Local energies for the Bose–Hubbard model on a graph of seven sites and 16 bonds

The bonds ⟨ij⟩ are 1–2, 1–3, 1–4, 1–5, 2–3, 2–4, 2–5, 3–5, 3–6, 3–7, 4–5, 4–6, 4–7, 5–6, 5–7, 6–7. N bosons have H = −Σ t(bᵢ†bⱼ + bⱼ†bᵢ) + Σ U nᵢ(nᵢ − 1)/2. Enclose the lowest eigenvalue E₀ for
  (a) N = 2; t = 1; U = 4
  (b) N = 2; t = 3 on 3–5, 4–5, 2 on 1–5, 2–5, 5–6, 5–7 and 1 elsewhere; U = 2 on sites 3, 4, 5 and 12 elsewhere
  (c) N = 2; t = 1; U = −1

Bounds are rounded outwards (lower ones down, upper ones up). Percentages come from the rounded numbers as printed.

(a) Use the symmetric wavefunction ψ of the N positions, labelled by the sites' occupations. A hop from a site with n bosons then carries a factor n. No off-diagonal element is positive, so by Perron–Frobenius some ground state is nonnegative and has every symmetry. Up to the site permutations (1 6 2 7), (1 2) and (3 4), the amplitudes (with their weights) are ψ₁ on 2000000 (4), ψ₂ on 1100000 (4), ψ₃ on 1010000 (16), ψ₄ on 1000100 (8), ψ₅ on 1000010 (8), ψ₆ on 0020000 (2), ψ₇ on 0011000 (2), ψ₈ on 0010100 (4), ψ₉ on 0000200 (1). The weight w counts the configurations that share an amplitude, times N!/Π nᵢ!. H is symmetric for the squared norm Σ wψ², and ⟨H⟩ = Σ wψ(Hψ)/Σ wψ². On the amplitudes, H acts as
  (Hψ)₁ = 4ψ₁ − 2ψ₂ − 4ψ₃ − 2ψ₄
  (Hψ)₂ = −2ψ₁ − 4ψ₃ − 2ψ₄
  (Hψ)₃ = −ψ₁ − ψ₂ − ψ₃ − ψ₄ − 2ψ₅ − ψ₆ − ψ₇ − ψ₈
  (Hψ)₄ = −ψ₁ − ψ₂ − 2ψ₃ − ψ₄ − 2ψ₅ − 2ψ₈ − ψ₉
  (Hψ)₅ = −4ψ₃ − 2ψ₄ − 2ψ₅
  (Hψ)₆ = −8ψ₃ + 4ψ₆ − 2ψ₈
  (Hψ)₇ = −8ψ₃ − 2ψ₈
  (Hψ)₈ = −4ψ₃ − 4ψ₄ − ψ₆ − ψ₇ − ψ₉
  (Hψ)₉ = −8ψ₄ − 4ψ₈ + 4ψ₉
The row sums are −4, −8, −9, −10, −8, −6, −10, −11, −8, so E₀ ≥ −11 (Gershgorin).

For any positive ψ, the lowest level is a weighted average of the entry-by-entry ratios Hψ/ψ, as the overlap of ψ with that nonnegative ground state shows. So the least ratio is a lower bound (Barta), while ⟨H⟩ is an upper bound. ψ = (3, 4, 5, 5, 4, 4, 6, 6, 5) gives Hψ = (−26, −36, −41, −47, −38, −36, −52, −55, −44), with ratios of about −8.67, −9, −8.2, −9.4, −9.5, −9, −8.67, −9.17, −8.8. The least gives E₀ ≥ −19/2 = −9.5, and ⟨H⟩ = (−312 − 576 − 3280 − 1880 − 1216 − 288 − 624 − 1320 − 220)/(36 + 64 + 400 + 200 + 128 + 32 + 72 + 144 + 25) = −9716/1101 ≤ −8.8247.

ψ = (8, 11, 12, 14, 11, 10, 15, 16, 14) gives Hψ = (−66, −92, −108, −125, −98, −88, −128, −143, −120), with ratios of about −8.25, −8.36, −9, −8.93, −8.91, −8.8, −8.53, −8.94, −8.57. The least gives E₀ ≥ −9, and ⟨H⟩ = (−2112 − 4048 − 20736 − 14000 − 8624 − 1760 − 3840 − 9152 − 1680)/(256 + 484 + 2304 + 1568 + 968 + 200 + 450 + 1024 + 196) ≤ −8.8526.

Hence −9 ≤ E₀ ≤ −8.8526, a gap of 1.7% of the trial energy's depth below the best unsymmetrized configuration (at 0). Numerically (uncertified) E₀ ≈ −8.8570, so the lower bound has 97% of the slack.

(b) Now
  (Hψ)₁ = 12ψ₁ − 2ψ₂ − 4ψ₃ − 4ψ₄
  (Hψ)₂ = −2ψ₁ − 4ψ₃ − 4ψ₄
  (Hψ)₃ = −ψ₁ − ψ₂ − ψ₃ − 3ψ₄ − 2ψ₅ − ψ₆ − ψ₇ − 2ψ₈
  (Hψ)₄ = −2ψ₁ − 2ψ₂ − 6ψ₃ − ψ₄ − 4ψ₅ − 2ψ₈ − 2ψ₉
  (Hψ)₅ = −4ψ₃ − 4ψ₄ − 2ψ₅
  (Hψ)₆ = −8ψ₃ + 2ψ₆ − 6ψ₈
  (Hψ)₇ = −8ψ₃ − 6ψ₈
  (Hψ)₈ = −8ψ₃ − 4ψ₄ − 3ψ₆ − 3ψ₇ − 3ψ₉
  (Hψ)₉ = −16ψ₄ − 12ψ₈ + 2ψ₉
The row sums are 2, −10, −12, −19, −10, −12, −14, −21, −26, so E₀ ≥ −26.

ψ = (1, 2, 2, 3, 2, 3, 3, 4, 6) gives Hψ = (−12, −22, −32, −49, −24, −34, −40, −64, −84), with ratios of about −12, −11, −16, −16.33, −12, −11.33, −13.33, −16, −14. The least gives E₀ ≥ −49/3 ≥ −16.3334, and ⟨H⟩ = (−48 − 176 − 1024 − 1176 − 384 − 204 − 240 − 1024 − 504)/(4 + 16 + 64 + 72 + 32 + 18 + 18 + 64 + 36) = −1195/81 ≤ −14.7530.

ψ = (3, 5, 6, 9, 5, 7, 8, 12, 17) gives Hψ = (−34, −66, −90, −139, −70, −106, −120, −180, −254), with ratios of about −11.33, −13.2, −15, −15.44, −14, −15.14, −15, −15, −14.94. The least gives E₀ ≥ −139/9 ≥ −15.4445, and ⟨H⟩ = (−408 − 1320 − 8640 − 10008 − 2800 − 1484 − 1920 − 8640 − 4318)/(36 + 100 + 576 + 648 + 200 + 98 + 128 + 576 + 289) ≤ −14.9143.

Hence −15.4445 ≤ E₀ ≤ −14.9143, a gap of 3.6% of the trial energy's depth below the best unsymmetrized configuration (at 0). Numerically E₀ ≈ −14.9362, so the lower bound has 96% of the slack.

(c) Now
  (Hψ)₁ = −ψ₁ − 2ψ₂ − 4ψ₃ − 2ψ₄
  (Hψ)₂ = −2ψ₁ − 4ψ₃ − 2ψ₄
  (Hψ)₃ = −ψ₁ − ψ₂ − ψ₃ − ψ₄ − 2ψ₅ − ψ₆ − ψ₇ − ψ₈
  (Hψ)₄ = −ψ₁ − ψ₂ − 2ψ₃ − ψ₄ − 2ψ₅ − 2ψ₈ − ψ₉
  (Hψ)₅ = −4ψ₃ − 2ψ₄ − 2ψ₅
  (Hψ)₆ = −8ψ₃ − ψ₆ − 2ψ₈
  (Hψ)₇ = −8ψ₃ − 2ψ₈
  (Hψ)₈ = −4ψ₃ − 4ψ₄ − ψ₆ − ψ₇ − ψ₉
  (Hψ)₉ = −8ψ₄ − 4ψ₈ − ψ₉
The row sums are −9, −8, −9, −10, −8, −11, −10, −11, −13, so E₀ ≥ −13.

ψ = (3, 3, 3, 4, 3, 4, 4, 4, 6) gives Hψ = (−29, −26, −31, −36, −26, −36, −32, −42, −54), with ratios of about −9.67, −8.67, −10.33, −9, −8.67, −9, −8, −10.5, −9. The least gives E₀ ≥ −21/2 = −10.5, and ⟨H⟩ = (−348 − 312 − 1488 − 1152 − 624 − 288 − 256 − 672 − 324)/(36 + 36 + 144 + 128 + 72 + 32 + 32 + 64 + 36) = −1366/145 ≤ −9.4206.

ψ = (8, 7, 8, 10, 7, 10, 9, 11, 15) gives Hψ = (−74, −68, −77, −92, −66, −96, −86, −106, −139), with ratios of about −9.25, −9.71, −9.625, −9.2, −9.43, −9.6, −9.56, −9.64, −9.27. The least gives E₀ ≥ −68/7 ≥ −9.7143, and ⟨H⟩ = (−2368 − 1904 − 9856 − 7360 − 3696 − 1920 − 1548 − 4664 − 2085)/(256 + 196 + 1024 + 800 + 392 + 200 + 162 + 484 + 225) ≤ −9.4680.

Hence −9.7143 ≤ E₀ ≤ −9.4680, a gap of 2.9% of the trial energy's depth below the best unsymmetrized configuration (at −1). Numerically E₀ ≈ −9.4726, so the lower bound has 98% of the slack.